Which types of cubic operator raise the lower bound

Example 1: dichlorocarbene, in 3-21G

Dichlorocarbene (CCl₂, SMILES Cl[C]Cl, with its heavy atoms numbered from the left). Its nuclei are fixed at these points, in Å:
Cl1 0 −1.394 0.139
C 0 0 −0.786
Cl3 0 1.394 0.139
We keep 18 electrons in 24 localized RHF/3-21G orbitals, and freeze 22 core electrons. Filled in Hartree–Fock: 1 = s(Cl1), 2 = px(Cl1), 3 = p(Cl1), 4 = σ(Cl1–C), 5 = sp(C), 6 = σ(C–Cl3), 7 = s(Cl3), 8 = px(Cl3), 9 = p(Cl3). Empty: 10 = σ*(Cl1–C), 11 = px(C), 12 = σ*(C–Cl3). Outer (empty, and beyond the valence shells): 13–16 = s, px, py, pz on Cl1; 17–20 = s, px, py, pz on C; 21–24 = s, px, py, pz on Cl3.

H is the Hamiltonian in these orbitals, defined by its integrals rounded to doubles, and E₀ is its lowest singlet energy, in this finite basis and not the continuum. Energies are in millihartree, measured from the Hartree–Fock energy, rounded to −952.08206 hartree. Hartree–Fock means the solution that our iterations reach, which need not be the lowest. Bounds are proved, rounding errors included, and other numbers are only computed. The bounds are rounded outwards, and the windows between them come from the printed numbers, as do percentages. A solve can stop short of its optimum, usually by under 0.1 millihartree, so two solves of the same program can differ slightly.

A lower bound L comes from a semidefinite program that writes H − L as a sum of squares, plus terms that vanish at this electron number and spin. The P, Q and G conditions supply the squares O†O in which O is a sum of terms a_p a_q (P), of terms a†_p a†_q (Q), or of terms a†_p a_q and a constant (G). The T2′ condition supplies (C + u)†(C + u) + (C + v)(C + v)†, whose three-body parts cancel. Here C is a sum of cubic terms a†_p a_q a_r, and u and v are sums of single annihilators. We use the doublet part of T2′, in which C has spin ½ and is a sum of terms E_pq a_r, where E_pq = a†_p↑ a_q↑ + a†_p↓ a_q↓. The dual program minimizes the energy over one- and two-electron density matrices that give the vanishing terms a zero mean and no allowed square a negative one. No real state need have these relaxed density matrices. A square's mean is a quadratic form in its coefficients, so each condition says that this form's matrix has no negative eigenvalue. To write it, we normal-order the terms with respect to Hartree–Fock, and count distinct products of spin-orbital operators as orthonormal.

An upper bound comes from a trial state, for which we try two or more choices of orbitals and starting point, suggested by a rough solve with T2′, and keep the most promising. Apart from the bound, we compute the state's second-order perturbation correction, from a random sample of its terms if there are too many to sum.

A selected-CI trial state of about 1 million determinants in localized orbitals gives E₀ ≤ −198.0, and second-order perturbation theory would lower its energy by 1.2. P, Q and G give E₀ ≥ −268.5, so the window between the bounds is 70.5 wide.

The whole T2′ matrix has rows for 24³ = 13824 index triples pqr. It gives E₀ ≥ −201.6, a window of 3.6. We now build it up by type, with u and v ranging over all orbitals. We sort the orbitals into classes: c = 5, 11 (most correlated, with an occupation in the trial state more than 0.06 from Hartree–Fock's); f = 1–4, 6–9 (other filled); e = 10, 12 (other empty valence); o = 13–24 (outer). A pattern such as o†co stands for the terms a†_p a_q a_r with p in o, one of q and r in c and the other in o, and ∗ is any orbital. Each round tries adding each of several patterns, and keeps the one that gains most per new triple. We stop after 11 rounds, or sooner if we have 94% of the whole matrix's gain or fewer than three candidates.

Before trying a change, we find the lowest and the fifth-lowest eigenvalue of the enlarged T2′ matrix at the present relaxed density matrices, in thousandths. A negative eigenvalue is a violation, and any above −0.05 is shown as 0.

We consider the patterns with at most one ∗. A round's candidates are those that hold under 45% of all triples and would add something, counting as one any that would add the same triples. If that makes 20 or more, we cut them down to those that would add at least 10% to our triples, or at least 2% of all triples. If there are more than twelve candidates, we make a quick estimate of the lowest eigenvalue with each, and try the seven with the lowest ratio of that to (new triples)^0.6, and four others at random.

Round 1. We try 11 of the 66 candidates.
pattern | new triples | lowest eigenvalue | fifth
c†cc | 8 | 0 | 0
c†co | 96 | 0 | 0
c†ff | 128 | 0 | 0
f†ce | 64 | 0 | 0
f†c∗ | 736 | −4.5 | −2.3
f†fe | 256 | −1.6 | −1.0
f†f∗ | 2560 | −6.5 | −3.9
f†e∗ | 736 | −4.3 | −2.1
f†o∗ | 3456 | −7.5 | −2.0
∗†cf | 768 | −2.6 | −1.3
∗†ff | 1536 | −9.0 | −2.8
Gains (here and below, from the unrounded bounds), largest first: ∗†ff 7.8, f†o∗ 5.4, f†f∗ 5.1, f†e∗ 0.82, ∗†cf 0.32, f†c∗ 0.26, f†fe 0.07, c†cc 0.01, c†co 0.01, c†ff 0.01, f†ce 0.01.
We add ∗†ff, which makes 1536 triples and gives E₀ ≥ −260.7, a window of 62.7.

Round 2, with ∗†ff. We try 11 of the 39 candidates.
pattern | new triples | lowest eigenvalue | fifth
c†c∗ | 184 | −11.2 | −1.7
c†e∗ | 184 | −9.8 | −2.0
f†c∗ | 736 | −7.6 | −5.3
f†fe | 256 | −7.1 | −3.1
f†e∗ | 736 | −8.7 | −4.1
e†c∗ | 184 | −12.9 | −1.7
e†e∗ | 184 | −7.0 | −2.5
o†co | 576 | −1.2 | −0.7
o†fe | 384 | −1.4 | −0.8
∗†cf | 768 | −10.8 | −5.1
∗†ce | 192 | −9.3 | −2.0
Gains, largest first: ∗†cf 10.5, c†c∗ 6.3, e†c∗ 5.0, f†e∗ 4.6, c†e∗ 3.8, f†c∗ 3.8, e†e∗ 3.5, ∗†ce 2.7, f†fe 2.0, o†fe 1.2, o†co 0.69.
We add c†c∗, which makes 1720 triples and gives E₀ ≥ −254.4, a window of 56.4.

Round 3, with ∗†ff and c†c∗. We try 11 of the 37 candidates.
pattern | new triples | lowest eigenvalue | fifth
c†oo | 288 | −1.7 | −0.3
c†o∗ | 768 | −4.0 | −1.8
f†co | 384 | −1.1 | −0.3
f†c∗ | 736 | −8.8 | −5.3
f†fe | 256 | −6.2 | −3.0
f†e∗ | 736 | −9.1 | −4.5
e†c∗ | 184 | −8.4 | −2.1
e†e∗ | 184 | −4.2 | −2.2
o†eo | 576 | −4.4 | −1.1
∗†cf | 704 | −8.1 | −4.6
∗†ce | 176 | −4.3 | −1.4
Gains, largest first: ∗†cf 10.1, f†e∗ 7.4, e†c∗ 6.4, f†c∗ 4.9, e†e∗ 4.0, c†o∗ 3.2, f†fe 2.6, o†eo 2.5, ∗†ce 2.3, f†co 0.68, c†oo 0.55.
We add e†c∗, which makes 1904 triples and gives E₀ ≥ −248.0, a window of 50.0.

Round 4, with ∗†ff, c†c∗ and e†c∗. We try 11 of the 34 candidates.
pattern | new triples | lowest eigenvalue | fifth
c†f∗ | 448 | −4.3 | −2.2
c†o∗ | 768 | −3.9 | −1.6
f†cf | 256 | −4.3 | −3.4
f†c∗ | 736 | −7.8 | −4.9
f†fe | 256 | −4.9 | −2.4
f†e∗ | 736 | −9.1 | −3.7
e†f∗ | 448 | −4.7 | −2.1
o†co | 576 | −2.9 | −0.8
o†f∗ | 3072 | −5.8 | −4.5
∗†fe | 768 | −6.6 | −4.3
∗†eo | 1152 | −4.3 | −1.9
Gains, largest first: o†f∗ 15.8, f†e∗ 7.1, ∗†fe 6.9, f†c∗ 4.8, e†f∗ 4.6, ∗†eo 3.9, c†o∗ 3.4, c†f∗ 3.1, f†fe 2.2, f†cf 2.0, o†co 2.0.
We add e†f∗, which makes 2352 triples and gives E₀ ≥ −243.4, a window of 45.4.

Round 5, with ∗†ff, c†c∗, e†c∗ and e†f∗. We try 11 of the 32 candidates.
pattern | new triples | lowest eigenvalue | fifth
c†f∗ | 448 | −3.2 | −1.6
f†cf | 256 | −3.5 | −2.4
f†co | 384 | −0.9 | −0.3
f†c∗ | 736 | −8.0 | −4.0
f†fe | 256 | −3.5 | −1.1
f†eo | 384 | −1.2 | −0.4
f†e∗ | 736 | −6.5 | −2.9
o†cf | 384 | −3.1 | −2.2
o†f∗ | 3072 | −4.6 | −3.8
∗†cf | 640 | −4.3 | −3.0
∗†fe | 704 | −4.2 | −2.3
Gains, largest first: o†f∗ 16.1, ∗†cf 7.6, f†e∗ 6.5, f†c∗ 6.2, ∗†fe 5.5, o†cf 5.4, c†f∗ 3.1, f†cf 2.2, f†fe 2.1, f†eo 1.4, f†co 1.1.
We add o†cf, which makes 2736 triples and gives E₀ ≥ −238.0, a window of 40.0.

Round 6, with ∗†ff, c†c∗, e†c∗, e†f∗ and o†cf. We try 11 of the 28 candidates.
pattern | new triples | lowest eigenvalue | fifth
c†fo | 384 | −1.5 | −0.8
c†f∗ | 448 | −3.1 | −1.3
c†oo | 288 | −2.3 | −0.1
f†c∗ | 736 | −7.4 | −4.1
f†e∗ | 736 | −6.6 | −3.4
e†oo | 288 | −0.7 | −0.4
o†co | 576 | −2.4 | −0.8
o†c∗ | 720 | −3.6 | −1.8
o†fe | 384 | −2.1 | −1.4
o†eo | 576 | −3.7 | −0.8
∗†fe | 704 | −4.5 | −2.5
Gains, largest first: f†e∗ 6.2, ∗†fe 6.0, f†c∗ 5.9, o†c∗ 5.5, c†f∗ 2.8, o†fe 2.7, o†co 2.3, o†eo 1.6, c†fo 1.3, c†oo 1.0, e†oo 0.84.
We add ∗†fe, which makes 3440 triples and gives E₀ ≥ −231.9, a window of 33.9.

Round 7, with ∗†ff, c†c∗, e†c∗, e†f∗, o†cf and ∗†fe. We try 11 of the 24 candidates.
pattern | new triples | lowest eigenvalue | fifth
c†oo | 288 | −2.3 | −0.2
c†o∗ | 768 | −3.1 | −1.0
f†co | 384 | −0.6 | −0.2
f†c∗ | 736 | −6.2 | −3.2
f†f∗ | 1792 | −3.8 | −2.5
f†eo | 384 | −0.8 | −0.2
f†e∗ | 480 | −3.1 | −0.8
o†co | 576 | −2.2 | −0.8
o†c∗ | 720 | −3.5 | −2.0
o†eo | 576 | −2.7 | −1.4
o†e∗ | 720 | −2.9 | −1.8
Gains, largest first: o†c∗ 6.2, f†f∗ 6.1, f†c∗ 5.1, o†e∗ 4.1, f†e∗ 3.3, c†o∗ 3.1, o†eo 2.5, o†co 2.4, c†oo 1.3, f†eo 1.1, f†co 0.94.
We add o†c∗, which makes 4160 triples and gives E₀ ≥ −225.7, a window of 27.7.

Round 8, with ∗†ff, c†c∗, e†c∗, e†f∗, o†cf, ∗†fe and o†c∗. We try 11 of the 21 candidates.
pattern | new triples | lowest eigenvalue | fifth
c†fo | 384 | −0.9 | −0.6
c†o∗ | 768 | −1.1 | −0.7
f†c∗ | 736 | −5.2 | −3.3
f†f∗ | 1792 | −5.3 | −2.5
f†e∗ | 480 | −2.7 | −0.7
e†oo | 288 | −0.2 | −0.1
o†fo | 2304 | −3.3 | −2.9
o†eo | 576 | −2.4 | −1.3
o†e∗ | 624 | −2.6 | −1.4
∗†fo | 4224 | −3.7 | −3.3
∗†eo | 1152 | −2.6 | −1.4
Gains, largest first: ∗†fo 11.4, o†fo 8.3, f†c∗ 7.5, f†f∗ 7.2, ∗†eo 3.6, f†e∗ 3.5, o†e∗ 2.5, o†eo 2.1, c†o∗ 1.6, c†fo 1.1, e†oo 0.33.
We add f†c∗, which makes 4896 triples and gives E₀ ≥ −218.2, a window of 20.2.

Round 9, with ∗†ff, c†c∗, e†c∗, e†f∗, o†cf, ∗†fe, o†c∗ and f†c∗. We try 11 of the 18 candidates.
pattern | new triples | lowest eigenvalue | fifth
c†o∗ | 768 | −0.5 | −0.3
f†fo | 1536 | −1.5 | −0.8
f†e∗ | 416 | −1.6 | −0.4
f†oo | 1152 | −1.9 | −1.1
f†o∗ | 3072 | −2.8 | −1.8
e†oo | 288 | −0.2 | 0
o†fo | 2304 | −2.7 | −2.4
o†eo | 576 | −1.4 | −0.9
o†e∗ | 624 | −1.5 | −1.0
o†o∗ | 4608 | −3.0 | −2.7
∗†eo | 1152 | −1.6 | −1.0
Gains, largest first: o†o∗ 9.7, f†o∗ 8.5, o†fo 8.0, f†oo 3.6, ∗†eo 3.2, f†fo 2.7, f†e∗ 2.1, o†e∗ 1.9, o†eo 1.6, c†o∗ 1.2, e†oo 0.24.
We add f†e∗, which makes 5312 triples and gives E₀ ≥ −216.0, a window of 18.0.

Round 10, with ∗†ff, c†c∗, e†c∗, e†f∗, o†cf, ∗†fe, o†c∗, f†c∗ and f†e∗. We try 11 of the 16 candidates.
pattern | new triples | lowest eigenvalue | fifth
c†fo | 384 | −0.4 | −0.2
c†oo | 288 | −0.2 | −0.1
f†fo | 1536 | −1.3 | −0.7
f†oo | 1152 | −2.6 | −1.6
f†o∗ | 2688 | −2.7 | −1.7
e†o∗ | 384 | −0.4 | −0.1
o†fo | 2304 | −3.0 | −2.5
o†eo | 576 | −1.1 | −0.8
o†e∗ | 624 | −1.3 | −0.9
∗†eo | 768 | −1.3 | −0.9
∗†oo | 3456 | −3.1 | −2.3
Gains, largest first: o†fo 9.2, f†o∗ 8.0, ∗†oo 7.0, f†oo 5.3, f†fo 2.5, ∗†eo 2.4, o†e∗ 1.9, o†eo 1.6, c†fo 0.62, e†o∗ 0.49, c†oo 0.25.
We add f†oo, which makes 6464 triples and gives E₀ ≥ −210.8, a window of 12.8.

Round 11, with ∗†ff, c†c∗, e†c∗, e†f∗, o†cf, ∗†fe, o†c∗, f†c∗, f†e∗ and f†oo. We try 11 of the 14 candidates.
pattern | new triples | lowest eigenvalue | fifth
c†oo | 288 | −0.2 | −0.1
c†o∗ | 768 | −0.6 | −0.2
f†fo | 1536 | −0.9 | −0.5
e†oo | 288 | −0.1 | 0
o†fo | 2304 | −1.8 | −1.6
o†eo | 576 | −0.8 | −0.5
o†e∗ | 624 | −0.9 | −0.5
o†o∗ | 4608 | −2.0 | −1.8
∗†fo | 4224 | −1.9 | −1.7
∗†eo | 768 | −1.1 | −0.6
∗†oo | 2304 | −0.8 | −0.6
Gains, largest first: o†o∗ 6.4, ∗†fo 6.4, o†fo 5.6, f†fo 2.7, ∗†eo 2.0, ∗†oo 1.7, o†e∗ 1.3, c†o∗ 1.2, o†eo 1.1, c†oo 0.29, e†oo 0.21.
We add ∗†eo, which makes 7232 triples and gives E₀ ≥ −208.7, a window of 10.7.

So 52% of the triples gain 59.8 of the possible 66.9, or 89%.

Example 2: the ethylenechloronium ion with its C1–C2 bond stretched to 1.90 Å, in 6-31G

The definitions and methods carry over from above, with every symbol now referring to this example.

The ethylenechloronium ion (C₂H₄Cl⁺, SMILES C1C[Cl+]1, with its heavy atoms numbered from the left), with its C1–C2 bond stretched from 1.47 to 1.90 Å. Its nuclei are fixed at these points, in Å:
C1 0 −0.95 0.736
C2 0 0.95 0.736
Cl 0 0 −0.759
H4 −0.945 −1.382 1.019
H5 0.945 −1.382 1.019
H6 0.945 1.382 1.019
H7 −0.945 1.382 1.019
We keep 18 electrons in 32 localized RHF/6-31G orbitals, and freeze 14 core electrons. Filled in Hartree–Fock: 1 = σ(C1–C2), 2 = σ(C1–Cl), 3 = σ(C1–H4), 4 = σ(C1–H5), 5 = σ(C2–Cl), 6 = σ(C2–H6), 7 = σ(C2–H7), 8 = s(Cl), 9 = px(Cl). Empty: 10 = σ*(C1–C2), 11 = σ*(C1–Cl), 12 = σ*(C1–H4), 13 = σ*(C1–H5), 14 = σ*(C2–Cl), 15 = σ*(C2–H6), 16 = σ*(C2–H7). Outer (empty, and beyond the valence shells): 17–20 = s, px, py, pz on C1; 21–24 = s, px, py, pz on C2; 25–28 = s, px, py, pz on Cl; 29 = s on H4; 30 = s on H5; 31 = s on H6; 32 = s on H7.

Energies are in millihartree, measured from the Hartree–Fock energy, rounded to −537.04393 hartree.

A selected-CI trial state of about 1 million determinants in localized orbitals gives E₀ ≤ −272.7, and second-order perturbation theory would lower its energy by 4.2. P, Q and G give E₀ ≥ −363.5, so the window between the bounds is 90.8 wide.

The whole T2′ matrix has rows for 32³ = 32768 index triples pqr. It gives E₀ ≥ −279.4, a window of 6.7. We now build it up by type, with u and v ranging over all orbitals. We sort the orbitals into classes: f = 1–9 (filled); e = 10–16 (empty valence); o = 17–32 (outer). A pattern such as o†fo stands for the terms a†_p a_q a_r with p in o, one of q and r in f and the other in o.

We consider the patterns with a class for every index.

Round 1. We try 11 of the 18 candidates.
pattern | new triples | lowest eigenvalue | fifth
f†ff | 729 | −4.8 | −1.4
f†fe | 1134 | −8.1 | −6.8
f†fo | 2592 | −1.3 | −0.8
f†ee | 441 | −10.3 | −0.8
f†eo | 2016 | −0.9 | 0
e†ff | 567 | −15.4 | −6.9
e†fe | 882 | −7.5 | −4.6
e†ee | 343 | 0 | 0
o†ff | 1296 | −1.0 | 0
o†ee | 784 | 0 | 0
o†eo | 3584 | 0 | 0
Gains (here and below, from the unrounded bounds), largest first: e†ff 6.4, f†fe 3.7, f†ee 2.7, e†fe 2.6, f†ff 0.28, f†fo 0.17, o†ff 0.13, f†eo 0.02, e†ee 0.00, o†ee 0.00, o†eo 0.00.
We add e†ff, which makes 567 triples and gives E₀ ≥ −357.1, a window of 84.4.

Round 2, with e†ff. We try 11 of the 17 candidates.
pattern | new triples | lowest eigenvalue | fifth
f†ff | 729 | −5.9 | −3.1
f†fe | 1134 | −11.5 | −5.7
f†ee | 441 | −3.4 | −0.1
f†oo | 2304 | 0 | 0
e†fe | 882 | −5.9 | −3.9
e†ee | 343 | −7.9 | −2.6
e†eo | 1568 | −2.5 | −0.9
e†oo | 1792 | −0.7 | −0.2
o†ff | 1296 | −10.4 | −5.2
o†fe | 2016 | −3.1 | −1.5
o†ee | 784 | −3.3 | −2.1
Gains, largest first: o†ff 19.1, f†fe 9.8, o†ee 3.1, e†fe 2.8, f†ff 2.6, e†ee 1.9, o†fe 1.6, e†eo 1.0, f†ee 0.64, e†oo 0.30, f†oo 0.02.
We add o†ff, which makes 1863 triples and gives E₀ ≥ −338.0, a window of 65.3.

Round 3, with e†ff and o†ff. We try 11 of the 16 candidates.
pattern | new triples | lowest eigenvalue | fifth
f†ff | 729 | −7.6 | −4.1
f†fe | 1134 | −12.1 | −5.9
f†fo | 2592 | −2.8 | −1.4
f†ee | 441 | −4.2 | −0.2
f†eo | 2016 | −0.5 | 0
e†fe | 882 | −7.6 | −4.6
e†ee | 343 | −7.5 | −2.5
e†eo | 1568 | −2.4 | −1.0
o†fe | 2016 | −4.7 | −2.5
o†ee | 784 | −2.7 | −1.5
o†oo | 4096 | −1.3 | −0.6
Gains, largest first: f†fe 10.2, f†ff 6.6, e†fe 6.2, o†fe 4.9, f†fo 4.2, e†ee 2.4, e†eo 1.8, o†oo 1.5, f†ee 1.2, o†ee 1.2, f†eo 0.23.
We add f†ff, which makes 2592 triples and gives E₀ ≥ −331.3, a window of 58.6.

Round 4, with e†ff, o†ff and f†ff. We try 11 of the 15 candidates.
pattern | new triples | lowest eigenvalue | fifth
f†fe | 1134 | −12.2 | −5.6
f†fo | 2592 | −2.6 | −1.2
f†ee | 441 | −11.1 | −4.6
f†eo | 2016 | −2.7 | −0.8
e†fe | 882 | −10.2 | −6.5
e†fo | 2016 | −3.3 | −1.9
e†ee | 343 | −7.4 | −2.1
o†fe | 2016 | −4.2 | −2.7
o†fo | 4608 | −2.9 | −2.0
o†ee | 784 | −2.6 | −1.4
o†eo | 3584 | −4.3 | −1.8
Gains, largest first: e†fe 10.6, f†fe 9.3, o†fe 6.2, f†ee 4.4, o†fo 3.9, f†fo 3.8, o†eo 2.9, e†fo 2.8, e†ee 2.4, f†eo 1.3, o†ee 1.2.
We add e†fe, which makes 3474 triples and gives E₀ ≥ −320.7, a window of 48.0.

Round 5, with e†ff, o†ff, f†ff and e†fe. We try 11 of the 14 candidates.
pattern | new triples | lowest eigenvalue | fifth
f†fe | 1134 | −10.5 | −2.9
f†ee | 441 | −9.2 | −4.2
f†eo | 2016 | −2.8 | −1.8
f†oo | 2304 | −2.0 | −1.2
e†fo | 2016 | −4.1 | −3.1
e†ee | 343 | −6.6 | −2.2
o†fe | 2016 | −3.0 | −2.0
o†fo | 4608 | −3.8 | −2.6
o†ee | 784 | −2.2 | −1.2
o†eo | 3584 | −4.3 | −1.8
o†oo | 4096 | −1.1 | −0.7
Gains, largest first: o†fo 8.6, f†fe 7.5, e†fo 6.4, o†fe 6.4, f†ee 4.6, f†eo 4.0, o†eo 3.0, f†oo 2.7, o†oo 2.3, e†ee 1.7, o†ee 1.1.
We add f†ee, which makes 3915 triples and gives E₀ ≥ −316.2, a window of 43.5.

Round 6, with e†ff, o†ff, f†ff, e†fe and f†ee. We try 11 of the 13 candidates.
pattern | new triples | lowest eigenvalue | fifth
f†fe | 1134 | −5.7 | −2.2
f†eo | 2016 | −5.1 | −2.7
f†oo | 2304 | −2.5 | −1.9
e†fo | 2016 | −4.4 | −3.6
e†ee | 343 | −3.8 | −1.4
e†eo | 1568 | −1.8 | −0.5
e†oo | 1792 | −0.8 | −0.6
o†fe | 2016 | −3.4 | −1.8
o†fo | 4608 | −4.3 | −3.0
o†ee | 784 | −1.9 | −0.9
o†eo | 3584 | −3.3 | −1.2
Gains, largest first: o†fo 11.8, e†fo 7.9, f†eo 7.2, o†fe 6.4, f†fe 5.7, f†oo 4.3, o†eo 2.7, e†eo 1.5, e†ee 1.4, e†oo 1.3, o†ee 0.99.
We add f†fe, which makes 5049 triples and gives E₀ ≥ −310.4, a window of 37.7.

Round 7, with e†ff, o†ff, f†ff, e†fe, f†ee and f†fe.
pattern | new triples | lowest eigenvalue | fifth
f†fo | 2592 | −1.6 | −0.9
f†eo | 2016 | −4.1 | −2.3
f†oo | 2304 | −2.3 | −1.7
e†fo | 2016 | −2.9 | −2.2
e†ee | 343 | −1.5 | −0.4
e†eo | 1568 | −0.6 | −0.3
e†oo | 1792 | −0.8 | −0.7
o†fe | 2016 | −3.3 | −2.0
o†fo | 4608 | −4.3 | −2.9
o†ee | 784 | −1.2 | −0.7
o†eo | 3584 | −2.6 | −1.8
o†oo | 4096 | −1.6 | −0.9
Gains, largest first: o†fo 11.7, e†fo 7.3, f†eo 6.5, o†fe 6.3, f†fo 4.1, f†oo 3.9, o†oo 2.9, o†eo 2.8, e†oo 1.2, e†eo 1.0, e†ee 0.95, o†ee 0.75.
We add e†fo, which makes 7065 triples and gives E₀ ≥ −303.1, a window of 30.4.

Round 8, with e†ff, o†ff, f†ff, e†fe, f†ee, f†fe and e†fo.
pattern | new triples | lowest eigenvalue | fifth
f†fo | 2592 | −1.1 | −0.7
f†eo | 2016 | −2.6 | −0.8
f†oo | 2304 | −1.5 | −1.1
e†ee | 343 | −1.6 | −0.5
e†eo | 1568 | −0.5 | −0.3
e†oo | 1792 | −0.7 | −0.7
o†fe | 2016 | −3.2 | −1.9
o†fo | 4608 | −3.0 | −2.2
o†ee | 784 | −1.1 | −0.7
o†eo | 3584 | −2.1 | −0.9
o†oo | 4096 | −1.2 | −0.7
Gains, largest first: o†fo 9.2, o†fe 6.1, f†oo 3.5, f†eo 3.4, f†fo 3.3, o†oo 2.8, o†eo 2.0, e†oo 1.5, e†ee 0.96, e†eo 0.88, o†ee 0.71.
We add o†fe, which makes 9081 triples and gives E₀ ≥ −297.0, a window of 24.3.

Round 9, with e†ff, o†ff, f†ff, e†fe, f†ee, f†fe, e†fo and o†fe.
pattern | new triples | lowest eigenvalue | fifth
f†fo | 2592 | −1.2 | −0.8
f†eo | 2016 | −2.2 | −0.7
f†oo | 2304 | −1.4 | −1.0
e†ee | 343 | −1.0 | −0.4
e†eo | 1568 | −0.6 | −0.3
e†oo | 1792 | −0.6 | −0.1
o†fo | 4608 | −3.1 | −2.4
o†ee | 784 | −1.6 | −0.9
o†eo | 3584 | −2.0 | −1.0
o†oo | 4096 | −1.2 | −0.7
Gains, largest first: o†fo 9.0, f†oo 3.1, f†eo 2.9, f†fo 2.7, o†eo 1.8, o†oo 1.7, o†ee 1.1, e†ee 0.89, e†eo 0.85, e†oo 0.62.
We add e†ee, which makes 9424 triples and gives E₀ ≥ −296.1, a window of 23.4.

Round 10, with e†ff, o†ff, f†ff, e†fe, f†ee, f†fe, e†fo, o†fe and e†ee.
pattern | new triples | lowest eigenvalue | fifth
f†fo | 2592 | −1.2 | −0.8
f†eo | 2016 | −1.8 | −0.6
f†oo | 2304 | −1.4 | −1.0
e†eo | 1568 | −0.3 | −0.1
e†oo | 1792 | −0.5 | −0.1
o†fo | 4608 | −3.0 | −2.4
o†ee | 784 | −1.8 | −0.9
o†eo | 3584 | −1.9 | −1.2
o†oo | 4096 | −1.3 | −0.7
Gains, largest first: o†fo 8.8, f†oo 3.0, f†eo 2.9, f†fo 2.8, o†eo 2.3, o†oo 2.0, o†ee 1.2, e†eo 0.70, e†oo 0.62.
We add o†fo, which makes 14032 triples and gives E₀ ≥ −287.3, a window of 14.6.

Round 11, with e†ff, o†ff, f†ff, e†fe, f†ee, f†fe, e†fo, o†fe, e†ee and o†fo.
pattern | new triples | lowest eigenvalue | fifth
f†fo | 2592 | −0.4 | −0.2
f†eo | 2016 | −1.5 | −0.6
f†oo | 2304 | −0.6 | −0.4
e†eo | 1568 | −0.1 | −0.1
e†oo | 1792 | −0.3 | 0
o†ee | 784 | −1.2 | −0.6
o†eo | 3584 | −0.9 | −0.4
o†oo | 4096 | −1.0 | −0.5
Gains, largest first: f†eo 3.2, f†fo 1.3, f†oo 1.2, o†oo 1.1, o†eo 1.0, o†ee 0.96, e†eo 0.47, e†oo 0.36.
We add f†eo, which makes 16048 triples and gives E₀ ≥ −284.1, a window of 11.4.

So 49% of the triples gain 79.4 of the possible 84.1, or 94%.

Example 3: the ethylenechloronium ion with its C2–H6 and C2–H7 bonds stretched to 1.85 Å, in 6-31G

The definitions and methods carry over from above, with every symbol now referring to this example.

The ethylenechloronium ion (C₂H₄Cl⁺, SMILES C1C[Cl+]1, with its heavy atoms numbered from the left), with its C2–H6 and C2–H7 bonds stretched from 1.09 to 1.85 Å. Its nuclei are fixed at these points, in Å:
C1 0.779 0.789 0
C2 −0.694 0.826 0
Cl 0.002 −0.834 0
H4 1.321 1.006 −0.916
H5 1.321 1.006 0.916
H6 −1.598 1.24 1.56
H7 −1.598 1.24 −1.56
We keep 18 electrons in 32 localized RHF/6-31G orbitals, and freeze 14 core electrons. Filled in Hartree–Fock: 1 = σ(C1–C2), 2 = σ(C1–C2–Cl), 3 = σ(C1–H4), 4 = σ(C1–H5), 5 = σ(H6–C2–H7), 6 = σ′(H6–C2–H7), 7 = s(Cl), 8 = p(Cl), 9 = pz(Cl). Empty: 10 = σ*(C1–C2), 11 = σ*(C1–Cl), 12 = σ*(C1–H4), 13 = σ*(C1–H5), 14 = σ*(C2–Cl), 15 = σ*(C2–H6), 16 = σ*(C2–H7). Outer (empty, and beyond the valence shells): 17–20 = s, px, py, pz on C1; 21–24 = s, px, py, pz on C2; 25–28 = s, px, py, pz on Cl; 29 = s on H4; 30 = s on H5; 31 = s on H6; 32 = s on H7.

Energies are in millihartree, measured from the Hartree–Fock energy, rounded to −536.84699 hartree.

A selected-CI trial state of about 1 million determinants in localized orbitals gives E₀ ≤ −308.4, and second-order perturbation theory would lower its energy by 6.8. P, Q and G give E₀ ≥ −415.7, so the window between the bounds is 107.3 wide.

The whole T2′ matrix has rows for 32³ = 32768 index triples pqr. It gives E₀ ≥ −319.6, a window of 11.2. We now build it up by type, with u and v ranging over all orbitals. We sort the orbitals into classes: c = 5, 6, 15, 16 (most correlated, with an occupation in the trial state more than 0.1 from Hartree–Fock's); f = 1–4, 7–9 (other filled); e = 10–14, 17–32 (other empty). A pattern such as e†ce stands for the terms a†_p a_q a_r with p in e, one of q and r in c and the other in e, and ∗ is any orbital. Each round tries adding each of several patterns, and keeps the one that gains most.

We consider the patterns with at most one ∗. If there are more than twelve candidates, we make a quick estimate of the lowest eigenvalue with each, and try the seven with the lowest estimates, and four others at random.

Round 1. We try 11 of the 32 candidates.
pattern | new triples | lowest eigenvalue | fifth
c†cc | 64 | −7.6 | −3.3
c†c∗ | 960 | −22.1 | −15.9
f†cf | 392 | −2.5 | 0
f†fe | 2058 | −7.8 | −4.6
f†ee | 3087 | −16.7 | −2.8
f†e∗ | 6321 | −20.8 | −9.3
e†c∗ | 5040 | −5.9 | −3.1
e†f∗ | 8379 | −17.2 | −8.8
∗†cc | 512 | −15.6 | −9.8
∗†ff | 1568 | −16.6 | −4.6
∗†ee | 14112 | −19.3 | −8.1
Gains (here and below, from the unrounded bounds), largest first: e†f∗ 22.7, f†e∗ 19.8, ∗†ee 15.3, ∗†ff 11.4, f†ee 9.5, c†c∗ 3.8, f†fe 2.9, ∗†cc 2.2, e†c∗ 0.99, c†cc 0.14, f†cf 0.01.
We add e†f∗, which makes 8379 triples and gives E₀ ≥ −393.0, a window of 84.6.

Round 2, with e†f∗. We try 11 of the 18 candidates.
pattern | new triples | lowest eigenvalue | fifth
c†c∗ | 960 | −33.6 | −19.3
c†f∗ | 1596 | −13.7 | −7.5
c†e∗ | 3612 | −12.9 | −9.0
f†ce | 1176 | −5.2 | −2.4
f†c∗ | 1680 | −13.2 | −8.2
f†f∗ | 2793 | −13.0 | −8.0
f†e∗ | 6321 | −15.9 | −10.6
e†ce | 3528 | −8.2 | −5.2
e†ee | 9261 | −11.1 | −4.1
∗†ce | 5376 | −16.2 | −10.0
∗†ee | 14112 | −12.1 | −8.0
Gains, largest first: c†c∗ 24.1, f†e∗ 22.9, ∗†ee 18.1, f†f∗ 17.5, ∗†ce 17.5, c†f∗ 15.5, c†e∗ 13.8, f†c∗ 9.0, e†ee 7.3, e†ce 5.8, f†ce 3.7.
We add c†c∗, which makes 9339 triples and gives E₀ ≥ −368.9, a window of 60.5.

Round 3, with e†f∗ and c†c∗. We try 11 of the 16 candidates.
pattern | new triples | lowest eigenvalue | fifth
c†fe | 1176 | −5.0 | −2.5
c†ee | 1764 | −11.0 | −1.3
c†e∗ | 2940 | −12.5 | −3.5
f†c∗ | 1680 | −11.8 | −6.0
f†fe | 2058 | −7.9 | −3.3
f†f∗ | 2793 | −12.1 | −7.3
f†ee | 3087 | −8.6 | −3.5
f†e∗ | 6321 | −13.3 | −9.8
e†ce | 3528 | −4.4 | −3.2
e†c∗ | 3864 | −11.5 | −4.5
∗†ee | 14112 | −14.9 | −7.9
Gains, largest first: f†e∗ 22.6, ∗†ee 22.1, f†f∗ 16.7, e†c∗ 13.4, f†ee 10.3, f†fe 9.5, f†c∗ 8.8, c†e∗ 8.2, e†ce 6.9, c†ee 4.9, c†fe 3.7.
We add f†e∗, which makes 15660 triples and gives E₀ ≥ −346.3, a window of 37.9.

Round 4, with e†f∗, c†c∗ and f†e∗. We try 11 of the 17 candidates.
pattern | new triples | lowest eigenvalue | fifth
c†fe | 1176 | −6.2 | −1.8
c†ee | 1764 | −12.1 | −1.5
c†e∗ | 2940 | −13.9 | −2.8
f†c∗ | 504 | −9.8 | −5.3
f†ff | 343 | −3.1 | −2.3
f†f∗ | 735 | −5.8 | −4.3
e†cc | 336 | −9.4 | −2.5
e†c∗ | 3864 | −10.7 | −4.4
∗†cc | 448 | −12.5 | −4.3
∗†ff | 539 | −6.9 | −2.9
∗†ee | 11025 | −13.0 | −3.1
Gains, largest first: ∗†ee 12.9, e†c∗ 12.0, ∗†cc 9.4, c†e∗ 8.7, e†cc 7.4, ∗†ff 7.3, c†ee 6.6, f†f∗ 5.8, f†c∗ 4.6, f†ff 4.0, c†fe 2.3.
We add ∗†ee, which makes 26685 triples and gives E₀ ≥ −333.4, a window of 25.0.

Round 5, with e†f∗, c†c∗, f†e∗ and ∗†ee. We try 11 of the 13 candidates.
pattern | new triples | lowest eigenvalue | fifth
c†ff | 196 | −3.1 | −0.4
c†fe | 1176 | −5.7 | −0.9
c†f∗ | 1372 | −6.4 | −1.3
f†cc | 112 | −5.7 | −1.8
f†cf | 392 | −2.3 | −1.5
f†c∗ | 504 | −6.6 | −3.4
f†ff | 343 | −1.9 | −1.1
f†f∗ | 735 | −3.1 | −2.4
e†c∗ | 3864 | −3.8 | −1.8
∗†cc | 448 | −7.6 | −2.3
∗†ff | 539 | −4.4 | −1.5
Gains, largest first: e†c∗ 6.4, ∗†cc 5.1, c†f∗ 4.5, ∗†ff 4.4, f†c∗ 3.9, f†f∗ 3.6, f†cc 2.4, c†fe 2.3, c†ff 2.2, f†ff 2.2, f†cf 1.8.
We add e†c∗, which makes 30549 triples and gives E₀ ≥ −326.9, a window of 18.5.

Round 6, with e†f∗, c†c∗, f†e∗, ∗†ee and e†c∗.
pattern | new triples | lowest eigenvalue | fifth
c†ff | 196 | −2.4 | −0.3
c†fe | 1176 | −3.0 | −0.3
c†f∗ | 1372 | −3.3 | −0.7
f†cc | 112 | −3.7 | −1.3
f†cf | 392 | −1.9 | −1.5
f†c∗ | 504 | −4.9 | −2.4
f†ff | 343 | −1.6 | −0.8
f†f∗ | 735 | −2.5 | −2.1
∗†ff | 539 | −3.6 | −0.9
Gains, largest first: ∗†ff 4.2, f†c∗ 3.6, c†f∗ 3.5, f†f∗ 3.3, c†ff 2.1, f†cc 2.0, f†ff 2.0, f†cf 1.6, c†fe 1.5.
We add ∗†ff, which makes 31088 triples and gives E₀ ≥ −322.8, a window of 14.4.

So 95% of the triples gain 92.9 of the possible 96.1, or 97%.